Ternary alloy on the two-layer bcc(110) film: how to share the energy among clusters

The infinite two-layer bcc(110) film consists of the integer points (x, y, z) with z = 0 or 1 and x + y + z even, with metric R² = x² + 2y² + 2z². Each site holds an atom X, Y or Z. An X or Y has the energy −μ, and a pair of them has V, labelled by its symmetry class and species. Z has no energy.

class | R² | example | pairs per site
1 | 3 | (0,0,0) to (1,1,0), Δz = 0 | 2
1′ | 3 | (0,0,0) to (1,0,1), Δz = ±1 | 1

Bound the ground-state energy per site, E₀, for (V₁_XX, V₁_YY, V₁_XY, V₁′_XX, V₁′_YY, V₁′_XY, μ_X, μ_Y) = (10, 3, 11, 2, 10, −11, 23, 5), (3, 2, 1, 2, −1, 2, 7, 5) and (5, 2, 3, −2, 2, −2, 11, 1).

With θ and P the fractions of sites and of ordered pairs that hold those species, the energy per site is E = 2V₁_XX P₁_XX + 2V₁_YY P₁_YY + 4V₁_XY P₁_XY + V₁′_XX P₁′_XX + V₁′_YY P₁′_YY + 2V₁′_XY P₁′_XY − μ_X θ_X − μ_Y θ_Y. If a cluster's energy ε averages to E over its symmetry images, then E₀ ≥ min ε. Equal shares divide each coefficient by the number of such terms in the cluster. Optimized shares, from a linear program, move weight between terms that are congruent under the lattice's symmetries. Consistent marginals also allow differences of congruent products that are not in H, which average to zero too. Every bound is checked exactly on all states. The clusters need not be nested, and a site's letter also stands for its value.

sites | cluster | terms in θ_X, θ_Y, P₁_XX, P₁_YY, P₁_XY, P₁′_XX, P₁′_YY, P₁′_XY | states up to symmetry
4 | a (0,0,0), b (1,1,0), c (1,0,1), d (0,1,1) | 4, 4, 2, 2, 4, 2, 2, 4 | 27
5 | a (1,−1,0), b (0,0,0), c (2,0,0), d (1,1,0), e (1,0,1) | 5, 5, 4, 4, 8, 2, 2, 4 | 108
6 | a (0,0,0), b (2,0,0), c (1,1,0), d (1,0,1), e (0,1,1), f (2,1,1) | 6, 6, 4, 4, 8, 4, 4, 8 | 216
7 | a (1,−1,0), b (0,0,0), c (2,0,0), d (1,1,0), e (0,−1,1), f (1,0,1), g (0,1,1) | 7, 7, 6, 6, 12, 4, 4, 8 | 1215

The 4-site cluster can be checked by hand. The table below lists its states up to symmetry, with their sums of the terms in θ_X, θ_Y, P₁_XX, P₁_YY, P₁_XY, P₁′_XX, P₁′_YY, P₁′_XY, and their energies.
For (10, 3, 11, 2, 10, −11, 23, 5), equal shares for (θ_X, θ_Y, P₁_XX, P₁_YY, P₁_XY, P₁′_XX, P₁′_YY, P₁′_XY) are (−23/4, −5/4, 10, 3, 11, 1, 5, −11/2), which gives ε₁ ≥ −25/2.
For (3, 2, 1, 2, −1, 2, 7, 5), equal shares are (−7/4, −5/4, 3, 2, 1, 1, −1/2, 1), which gives ε₂ ≥ −15/4.
For (5, 2, 3, −2, 2, −2, 11, 1), equal shares are (−11/4, −1/4, 5, 2, 3, −1, 1, −1), which gives ε₃ ≥ −13/2.

abcd | sums of its terms | 4ε₁ | 4ε₂ | 4ε₃
ZZZZ | 0, 0, 0, 0, 0, 0, 0, 0 | 0 | 0 | 0
ZZZX | 1, 0, 0, 0, 0, 0, 0, 0 | −23 | −7 | −11
ZZZY | 0, 1, 0, 0, 0, 0, 0, 0 | −5 | −5 | −1
ZZXX | 2, 0, 1, 0, 0, 0, 0, 0 | −6 | −2 | −2
ZZXY | 1, 1, 0, 0, 1, 0, 0, 0 | 16 | −8 | 0
ZZYY | 0, 2, 0, 1, 0, 0, 0, 0 | 2 | −2 | 6
ZXZX | 2, 0, 0, 0, 0, 1, 0, 0 | −42 | −10 | −26
ZXZY | 1, 1, 0, 0, 0, 0, 0, 1 | −50 | −8 | −16
ZXXZ | 2, 0, 0, 0, 0, 0, 0, 0 | −46 | −14 | −22
ZXXX | 3, 0, 1, 0, 0, 1, 0, 0 | −25 | −5 | −17
ZXXY | 2, 1, 0, 0, 1, 0, 0, 1 | −29 | −11 | −15
ZXYZ | 1, 1, 0, 0, 0, 0, 0, 0 | −28 | −12 | −12
ZXYX | 2, 1, 0, 0, 1, 1, 0, 0 | −3 | −11 | −15
ZXYY | 1, 2, 0, 1, 0, 0, 0, 1 | −43 | −5 | −9
ZYZY | 0, 2, 0, 0, 0, 0, 1, 0 | 10 | −12 | 2
ZYXX | 2, 1, 1, 0, 0, 0, 0, 1 | −33 | −3 | −7
ZYXY | 1, 2, 0, 0, 1, 0, 1, 0 | 31 | −15 | 3
ZYYZ | 0, 2, 0, 0, 0, 0, 0, 0 | −10 | −10 | −2
ZYYX | 1, 2, 0, 0, 1, 0, 0, 1 | −11 | −9 | −5
ZYYY | 0, 3, 0, 1, 0, 0, 1, 0 | 17 | −9 | 9
XXXX | 4, 0, 2, 0, 0, 2, 0, 0 | −4 | 4 | −12
XXXY | 3, 1, 1, 0, 1, 1, 0, 1 | −8 | −2 | −10
XXYY | 2, 2, 1, 1, 0, 0, 0, 2 | −48 | 4 | −4
XYXY | 2, 2, 0, 0, 2, 1, 1, 0 | 56 | −14 | 0
XYYX | 2, 2, 0, 0, 2, 0, 0, 2 | −12 | −8 | −8
XYYY | 1, 3, 0, 1, 1, 0, 1, 1 | 16 | −8 | 6
YYYY | 0, 4, 0, 2, 0, 0, 2, 0 | 44 | −8 | 20

For (10, 3, 11, 2, 10, −11, 23, 5), take species Y where 2x + z ≡ 1 mod 4; species X for 2; otherwise species Z (4-site cell). Its moments (θ_X, θ_Y, P₁_XX, P₁_YY, P₁_XY, P₁′_XX, P₁′_YY, P₁′_XY) are (1/4, 1/4, 0, 0, 0, 0, 0, 1/4), so E₀ ≤ −25/2. The table gives a lowest state of each cluster under equal shares, and its lower bounds. Gaps, in brackets, are relative to the ordering energy (a uniformly random configuration’s energy minus this one’s), −8/3 + 25/2 = 59/6. An entry “same” repeats the bound to its left.

sites | lowest state | equal | optimized | marginals
4 | ZXZY | −25/2 | same | same
5 | ZXXZY | −106/5 (88%) | −44/3 (22%) | −25/2
6 | XXZZXX | −46/3 (29%) | −25/2 | same
7 | XZZXYZY | −27/2 (10%) | −25/2 | same

So E₀ = −25/2. On 5 sites equal shares pick ZXXZY, which, averaged over the cluster's symmetries, gives ⟨aʸ⟩ = 0 but ⟨eʸ⟩ = 1 (aˣ is 1 if a holds X, and otherwise 0), although these are congruent. On 5 sites optimized shares still allow ZXXZY (1/3), XZZXZ (1/3) and YYYYX (1/3), which give ⟨aʸeˣ⟩ = 1/3 but ⟨aˣeʸ⟩ = 0.

For (3, 2, 1, 2, −1, 2, 7, 5), take species X where 2x + z ≡ 1 mod 4; species Z for 2; otherwise species Y (4-site cell). Its moments are (1/4, 1/2, 0, 0, 1/4, 0, 1/2, 0), so E₀ ≤ −15/4. Gaps, in brackets, are relative to the ordering energy, −17/9 + 15/4 = 67/36. Consistent marginals gain nothing over optimized shares on these clusters.

sites | lowest state | equal | optimized
4 | ZYXY | −15/4 | same
5 | XYYXY | −24/5 (56%) | −15/4
6 | XXZZXX | −14/3 (49%) | −15/4
7 | YXXYYZY | −169/42 (15%) | −15/4

So E₀ = −15/4. On 5 sites equal shares pick XYYXY, which gives ⟨aˣ⟩ = 1 but ⟨eˣ⟩ = 0.

For (5, 2, 3, −2, 2, −2, 11, 1), take species X where y ≡ 0 mod 2; otherwise species Z (4-site cell). Its moments are (1/2, 0, 0, 0, 0, 1/2, 0, 0), so E₀ ≤ −13/2. Gaps, in brackets, are relative to the ordering energy, −14/9 + 13/2 = 89/18. Consistent marginals gain nothing over optimized shares on these clusters.

sites | lowest state | equal | optimized
4 | ZXZX | −13/2 | same
5 | ZXXZX | −43/5 (42%) | −13/2
6 | XXZZXX | −22/3 (17%) | −13/2
7 | XZZXXZX | −51/7 (16%) | −13/2

So E₀ = −13/2.

The linear programs for the two largest clusters took 0.09 s on 6 sites and 0.7 s on 7 sites.